The quadrupole moment Θ_zz of triplet AlAs from density matrices under an energy cap

AlAs has a bond of 2.55 Å, with z pointing from Al to As. Ĥ is the Coulomb Hamiltonian of 8 electrons (38 more are frozen) in 8 orbitals: 10σ² 11σ² 12σ² 5π² of Hartree–Fock (ROHF) in cc-pVTZ, and the 3 virtual combinations closest to the STO-3G space. Its rounded integrals define a finite-basis problem, not the continuum one. Energies are in mEh, with totals counted from E(ROHF) = −2476.148 Eh. The spin-averaged Fock levels are 10σ −704 (91% on As), 11σ −424 (64% on Al), 12σ −271 (53% on Al), 5π −153 (96% on As), 6π 247 (96% on Al) and 13σ 367 (72% on Al). Percentages are uncertified weights of orbitals on atoms and, below, of vectors in excitations i → a of the ROHF determinant (only the largest are listed).

ψ is the lowest of 584 ³A₂ states (in C₂v), and A is the quadrupole moment Θ_zz, ½Σq(3z² − r²) over all charges q, about the centre of nuclear charge (in ea₀²). Operators are projected on these states. Enclose ⟨A⟩ in ψ by semidefinite programs over the 352 elements of the spin-averaged one- and two-electron density matrices, given the electron number N, the spin S and an upper bound U on the energy. Only the mean of S² is imposed, which is weaker than working in the state of largest S_z. Bounds are rounded outwards. Widths are taken from the printed bounds; other table entries, intermediate steps and diagnostics use unrounded values.

The one-electron matrix of A has the rounded eigenvalues −23.44, −10.75 (×2), −7.41, −4.48, 0.17 (×2), 0.37, and the nuclei and frozen electrons add 45.16. Filling the unrounded ones from either end with 5 up spins and 3 down spins gives A₋ = −56.6 ≤ A ≤ A₊ = 34.7. Shell by shell, ROHF gives 45.163 (nuclei and frozen electrons) − 2×1.409 (10σ) − 2×9.488 (11σ) − 2×15.040 (12σ) + 2×0.085 (5π) ≈ −6.54. Every state has ⟨O†O⟩ ≥ 0 for O ~ aa (D), a†a† (Q) and a†a (G), and ⟨O†O + OO†⟩ ≥ 0 for aaa (T1) and a†aa (T2). For O ~ a†a that keep its spin and spatial symmetry, the eigenstate ψ also obeys 8 Brillouin equations ⟨[Ĥ, O]⟩ = 0 (B) and, being the lowest, stability, ⟨[O†, [Ĥ, O]]⟩ ≥ 0 (St). So ⟨A⟩ lies between the extremes of A over all density matrices that pass these tests and have ⟨Ĥ⟩ ≤ U; no gap is needed. With U = −27.40, from full CI, verified dual solutions give these intervals, whose widths are in units of 0.412, the distance from ROHF's −6.539 to the uncertified true −6.127:
conditions | largest block | seconds | energy ≥ | ⟨A⟩ | width
D and occupations ≤ 2 | 16 | 0.21 | −1725 | [−43.1, 37.7] | 200
DQ | 16 | 0.26 | −741 | [−22.7, 24.2] | 110
DQG | 24 | 0.62 | −42 | [−9.3, 4.5] | 33
DQG + B | 24 | 0.69 | −42 | [−7.1, 3.7] | 26
DQG + T1 + T2 | 160 | 9.4 | −30.2 | [−7.5, −2.5] | 12
DQG + T1 + T2 + B | 160 | 8.7 | −30.2 | [−6.5, −2.8] | 9.0

B removes 22% of the DQG width. It cannot raise the energy bound, since the relaxed set is closed under orbital rotations. T1 and T2 take the distance from that bound to U from 14.6 to 2.8, for which a square-root law predicts a width of 13.8×√(2.8/14.6) ≈ 6.0; it is 5. Keeping occupations between 0 and 2, DQG + B gives [−7.3, 6.2] without D, [−7.7, 8.3] without Q and [−21.6, 17.1] without G.

On states of this N and S, with the squares O†O sorted by O's spin, the DQG certificates read, with rounded multipliers, A + 9.3 ⪰ 0.120(U − Ĥ) + squares, whose mean in ψ includes 44% from singlet G, 28% from triplet G and 12% from triplet D; and 4.5 − A ⪰ 0.337(U − Ĥ) + squares, whose mean in ψ includes 51% from singlet G, 16% from triplet G and 16% from singlet D. DQG's extreme one-electron density matrices (uncertified) differ most in:
element | of A | at the minimum | in ψ | at the maximum
12σ | −15.04 | 1.954 | 1.975 | 1.159
5π (one orbital) | 0.09 | 1.002 | 1.000 | 1.401
11σ–13σ | 4.67 | −0.093 | 0.022 | 0.098
12σ–13σ | 5.76 | −0.151 | 0.002 | −0.001
The minimum has |⟨[Ĥ, O]⟩| = 160 for the rotation of 12σ into 13σ, and a violated doublet T2 condition, led by a†(11σ) a(12σ) a(13σ). The maximum has |⟨[Ĥ, O]⟩| = 56 for the rotation of 11σ into 13σ, and a violated doublet T2 condition, led by a†(11σ) a(12σ) a(11σ).

Looser caps give these intervals, beside the extremes over genuine states under the same cap:
cap U | all ³A₂ states (uncertified) | DQG | DQG + B | DQG + B + St
none | – | [A₋, 34.7] | [−50.3, 26.7] | [−28.5, 22.3]
0 (ROHF) | [−10.7, −0.8] | [−11.5, 9.5] | [−8.0, 6.4] | [−8.0, 6.4]
−26.8 (CISD) | [−6.9, −5.4] | [−9.4, 4.7] | [−7.1, 3.8] | [−7.1, 3.8]
−27.40 (full CI) | [−6.18, −6.07] | [−9.3, 4.5] | [−7.1, 3.7] | [−7.1, 3.7]

With no cap, B and St leave 56% of DQG's interval, and B alone 84%. ⟨A⟩ is negative, as DQG + T1 + T2 is the first to prove.